When does a Dirac level dive? Critical couplings of the softened Coulomb field (1 − e^(−0.25r))/r

In the continuum in three dimensions (ħ = c = 1, unit mass), the radial Dirac equations are G′ + κG/r = (1 + E − V)F and F′ − κF/r = (1 − E + V)G. Here V = −ζf, with f = (1 − e^(−0.25r))/r. For κ = −1, 1 and −2, bound the ζ at which the lowest level reaches the lower continuum, E = −1. Errors are relative to that ζ.

Bounds are rounded outwards (lower ones down, upper ones up). Errors come from the printed numbers.

At E = −1, eliminating F leaves the form ∫[(G′ + κG/r)²/(ζf) + (2 − ζf)G²] dr, which is positive until the level dives. Completing the square with any y(r) gives ζ ≥ inf L, where L = (2 + y′ − 2κy/r)/((1 + y²)f). Setting the form to zero for a trial G, with averages in G², gives ζ ≤ (1 + √(1 + PK))/P, with P = ⟨f⟩ and K = ⟨(G′/G + κ/r)²/f⟩. From a simple start, and with coefficients from convex optimization, each step adds the term that does best and can be rounded and proved in interval arithmetic, with near ties going to the shorter formula. A few of the others, picked by rank, are compared with it, using unrounded and uncertified optima. The tables give L at a few radii, the lower bound's error, and the time to round and prove it. Errors are measured from the middle of a validated node count's interval.

Take κ = −1.
1. With y = 0.3, L = (2 + 0.6/r)/(1.09f) ≥ 10.56, tightest at r ≈ 1.5.
2. Adding e^(−0.2r) removes 97% of the error. That gain would be 99% as large with 1/(5 + r) and 45% with r e^(−r). With y = 1.03 − 0.9955e^(−0.2r), y′ + 2y/r = 2.06/r + 0.1991(r − 10)e^(−0.2r)/r and L ≥ 11.204, tightest at r ≈ 0.99 and 2.9.
3. Adding r/√(25 + r²) removes 83% of the error. That gain would be 86% as large with r e^(−r) and 36% with r/(2 + r). With y = 2.3 − 2.2927e^(−0.2r) − 1.0813r/√(25 + r²), y′ + 2y/r = 4.6/r + 0.45854(r − 10)e^(−0.2r)/r − 1.0813(75 + 2r²)/(25 + r²)^(3/2) and L ≥ 11.2194, tightest at r ≈ 0.55 and 2.1.
4. Adding r/(1 + r²) removes 47% of the error. That gain would be 95% as large with r e^(−2r) and 26% with 1/(1 + r). With y = 1.85 − 1.8455e^(−0.2r) − 0.6953r/√(25 + r²) + 0.01563r/(1 + r²), y′ + 2y/r = 3.7/r + 0.3691(r − 10)e^(−0.2r)/r − 0.6953(75 + 2r²)/(25 + r²)^(3/2) + 0.01563(3 + r²)/(1 + r²)² and L ≥ 11.2209, tightest at r ≈ 0.46, 1.1 and 2.3.
A node count gives 11.22261 < ζ < 11.22262.
step | L(0.3) | L(0.94) | L(1.7) | L(2.7) | L(4) | error | time
1 | 15.24 | 10.86 | 10.60 | 11.21 | 12.48 | 5.9% | 10 ms
2 | 11.543 | 11.205 | 11.214 | 11.205 | 11.247 | 0.17% | 60 ms
3 | 11.2437 | 11.2240 | 11.2208 | 11.2213 | 11.2238 | 0.029% | 0.2 s
4 | 11.2256 | 11.2211 | 11.2212 | 11.2214 | 11.2358 | 0.015% | 0.3 s
G = r e^(−0.77r) has P = 25641/128164 ≈ 0.200064 and K = ⟨0.77²/f⟩ ≈ 3.01080, so ζ ≤ 11.33 (0.96%). G = r^(3/2) e^(−1.1r) has P = 71423/352947 ≈ 0.202362 and K = ⟨(0.5/r − 1.1)²/f⟩ ≈ 3.12870, so ζ ≤ 11.257 (0.31%).

Take κ = 1.
1. With y = −0.3, L = (2 + 0.6/r)/(1.09f) ≥ 10.5, tightest at r ≈ 1.5.
2. Adding 1/√r removes 96% of the error. That gain would be 97% as large with r/(0.5 + r). With y = 1.17 − 2.008/√r, y′ − 2y/r = −2.34/r + 5.02/r^(3/2) and L ≥ 12.423, tightest at r ≈ 1.0 and 2.8.
3. Adding r/(0.25 + r²) removes 59% of the error. That gain would be 82% as large with r/(0.5 + r). With y = 1.42 − 2.8/√r + 0.651r/(0.25 + r²), y′ − 2y/r = −2.84/r + 7/r^(3/2) − 2.604(1 + 12r²)/(1 + 4r²)² and L ≥ 12.466, tightest at r ≈ 1.3 and 2.9.
A node count gives 12.49596 < ζ < 12.49597.
step | L(0.5) | L(1.3) | L(2.2) | L(3.3) | L(5) | error | time
1 | 12.5 | 10.6 | 10.8 | 11.8 | 13.6 | 16% | 10 ms
2 | 12.939 | 12.453 | 12.449 | 12.450 | 12.926 | 0.58% | 0.1 s
3 | 12.591 | 12.468 | 12.480 | 12.474 | 12.761 | 0.24% | 0.1 s
G = r² e^(−0.96r) has P ≈ 0.185824 and K = ⟨(3/r − 0.96)²/f⟩ ≈ 4.19731, so ζ ≤ 12.562 (0.53%). G = r³ e^(−1.4r) has P ≈ 0.187312 and K = ⟨(4/r − 1.4)²/f⟩ ≈ 4.28329, so ζ ≤ 12.5059 (0.080%).

Take κ = −2.
1. With y = 0.4, L = (2 + 1.6/r)/(1.16f) ≥ 12.22, tightest at r ≈ 2.3.
2. Adding 1/(10 + r) removes 99% of the error. That gain would be 99.9% as large with ln(1 + 0.2r). With y = 1.88 − 18.507/(10 + r), y′ + 4y/r = 7.52/r − 18.507(40 + 3r)/(r(10 + r)²) and L ≥ 12.7895, tightest at r ≈ 1.4 and 3.2.
3. Adding r e^(−r) removes 64% of the error. That gain would be 48% as large with r/√(25 + r²). With y = 1.949 − 19.49/(10 + r) + 0.046r e^(−r), y′ + 4y/r = 7.796/r − 19.49(40 + 3r)/(r(10 + r)²) + 0.046(5 − r)e^(−r) and L ≥ 12.7944, tightest at r ≈ 1.5 and 3.4.
A node count gives 12.79714 < ζ < 12.79715.
step | L(0.8) | L(1.6) | L(2.4) | L(3.5) | L(5) | error | time
1 | 15.22 | 12.55 | 12.23 | 12.71 | 14.02 | 4.5% | 9 ms
2 | 12.8430 | 12.7908 | 12.7932 | 12.7905 | 12.8492 | 0.060% | 70 ms
3 | 12.8015 | 12.7946 | 12.7960 | 12.7945 | 12.8256 | 0.021% | 0.1 s
G = r² e^(−0.95r) has P = 5067927/27350408 ≈ 0.185296 and K = ⟨0.95²/f⟩ ≈ 4.95131, so ζ ≤ 12.870 (0.57%). G = r³ e^(−1.4r) has P ≈ 0.187312 and K = ⟨(1/r − 1.4)²/f⟩ ≈ 5.10648, so ζ ≤ 12.8062 (0.071%).

The local and trial bounds alone prove that κ = −1 dives before κ = 1, and prove that κ = 1 dives before κ = −2.